Sturmian bounds for H₁₃¹²⁺ as a capped hexagonal antiprism

Nuclei 1–6 (charge 1) are at height z = 0.4, 0.8 from the z axis, at azimuths 0°, 60°, …, 300°; nuclei 7–12 (charge 1) are at height z = −0.4, 0.8 from the z axis, at azimuths 30°, 90°, …, 330°; nucleus 13 (charge 1) is at (0,0,1.04). They are held fixed. An electron in ℝ³, at distances r₁, …, r₁₃ from them, has H = −½Δ − 1/r₁ − … − 1/r₁₃ in atomic units. We enclose its ground energy E.

Bounds are rounded outwards (lower ones down, upper ones up), and the ratios Mv/v up for E's lower bound and down for its upper one. Gaps and percentages of −E come from the printed bounds.

The point group C₆v makes the sites within {1–6} and {7–12} equivalent. The table gives the distances Rᵢⱼ, the potential of the other charges Zⱼ, and ⟨H⟩ (rounded up) in each nucleus's own 1s orbital. Distances, overlaps and matrices are shown rounded, but used unrounded.
site | to 1–6 | to 7–12 | to 13 | Σ Zⱼ/Rᵢⱼ | 1s energy
1 | 0.8 (×2), 1.39 (×2), 1.6 | 0.901 (×2), 1.39 (×2), 1.74 (×2) | 1.02 | 10.4 | −8.40
7 | 0.901 (×2), 1.39 (×2), 1.74 (×2) | 0.8 (×2), 1.39 (×2), 1.6 | 1.65 | 9.99 | −8.22
13 | 1.02 (×6) | 1.65 (×6) | – | 9.50 | −8.11
Site 1 gives E ≤ −8.40, and merging all 13 units of charge gives E ≥ −84.5.

In the inner product of −½Δ + k²/2, k/rᵢ = Σₙ Pᵢₙ/n, where Pᵢₙ projects on the n² Sturmians of shell n about site i (hydrogen orbitals, all with exponent k). So H ≥ −k²/2 exactly when K = Σ ZᵢPᵢₙ/n is at most k (Birman–Schwinger). Past shell N, replacing 1/n by 1/(N+1) raises K and gives a lower bound on E, while replacing it by 0 gives an upper bound. As Σₙ Pᵢₙ = 1, either leaves a finite matrix.

For N = 1, K ≤ 6.5 + ½Σ ZᵢPᵢ₁, and that sum's nonzero eigenvalues are those of Mᵢⱼ = S(Rᵢⱼ)Zⱼ, with the overlap S(R) = (1+kR)e^(−kR). For a positive v, the top one lies between the least and greatest (Mv)ᵢ/vᵢ (Collatz–Wielandt). At k = 7.1, S(0.8) = 0.023, S(0.901) = 0.012, S(1.02) = 0.0057, S(1.39) = 0.00058 and the rest are under 0.0005. Here are M, with its columns summed over equivalent sites, and a v:
M | 1–6 | 7–12 | 13 | v | Mv/v
1 | 1.047 | 0.026 | 0.006 | 1 | 1.079
7 | 0.026 | 1.047 | <0.001 | 1 | 1.073
13 | 0.034 | 0.001 | 1 | 1 | 1.036
So K ≤ 6.5 + 1.079/2 ≤ 7.1, and E ≥ −25.205.
For the upper bound, K ≥ Σ ZᵢPᵢ₁. At k = 2.8, S(0.8) = 0.345, S(0.901) = 0.283, S(1.02) = 0.220, S(1.39) = 0.101, S(1.6) = 0.062, S(1.65) = 0.056 and S(1.74) = 0.045. Here are M, with its columns summed over equivalent sites, and a v:
M | 1–6 | 7–12 | 13 | v | Mv/v
1 | 1.954 | 0.857 | 0.220 | 4 | 2.975
7 | 0.857 | 1.954 | 0.056 | 4 | 2.852
13 | 1.318 | 0.334 | 1 | 3 | 3.202
So K reaches 2.852 ≥ 2.8, and E ≤ −3.92.

More shells, with k tuned, give these bounds in interval arithmetic. Only functions invariant under C₆v are needed, as the ground state is positive.
N | functions | tail 13/(N+1) | lower | upper | gap/(−E) | time
1 | 3 | 13/2 | −24.8 | −4.0 | 173% | 20 ms
2 | 11 | 13/3 | −14.4 | −7.1 | 61% | 20 ms
3 | 26 | 13/4 | −12.4 | −9.8 | 22% | 10 ms
4 | 50 | 13/5 | −12.08 | −11.41 | 5.6% | 20 ms
6 | 133 | 13/7 | −12.028 | −11.987 | 0.34% | 30 ms
8 | 279 | 13/9 | −12.021 | −12.006 | 0.12% | 60 ms
12 | 827 | 1 | −12.0169 | −12.0119 | 0.042% | 0.6 s
16 | 1833 | 13/17 | −12.0159 | −12.0138 | 0.017% | 3.6 s
From N = 8 to 16 the gap falls like N^−2.8. The upper bound passes site 1's −8.40 by N = 3. An uncertified Ritz calculation in 595 Gaussians gives −12.0149.

A cut only misprices the weight beyond it. Here, uncertified, are the N = 16 trial state's weights ⟨Pᵢₙ⟩ in percent, the Gaussians' ⟨1/rᵢ⟩ = −∂E/∂Zᵢ, and the same derivative of the N = 2 lower bound.
site | n=1 | 2 | 3 | 4 | 5 | n>5 | ⟨1/rᵢ⟩ | at N=2
1 | 8.2 | 24.5 | 34.2 | 23.2 | 7.8 | 2.1 | 1.11 | 1.75
7 | 5.8 | 19.9 | 33.2 | 27.4 | 11.0 | 2.7 | 1.02 | 1.68
13 | 4.7 | 19.0 | 35.7 | 29.5 | 9.3 | 1.8 | 1.00 | 1.56
So ⟨−½Δ⟩ ≈ −12.01 + 6×1.11 + 6×1.02 + 1.00 ≈ 1.8. Cutting only some sites from 12 shells to 2 drops the lower bound from −12.02 to −12.97 for {7–12} (7.9% of −E), −12.73 for {1–6} (5.9%) and −12.15 for {13} (1.1%).

Taking one nucleus away, with the others fixed, releases its repulsion less the rise in E:
removed | N | new E | repulsion lost | net energy released
1 | 7 | [−11.014, −10.991] | [10.3572, 10.3573] | [9.332, 9.358]
7 | 7 | [−11.084, −11.062] | [9.9882, 9.9883] | [9.034, 9.059]
13 | 16 | [−11.0761, −11.0739] | [9.4988, 9.4989] | [8.5568, 8.5612]
Losing nucleus 1 provably releases most among these.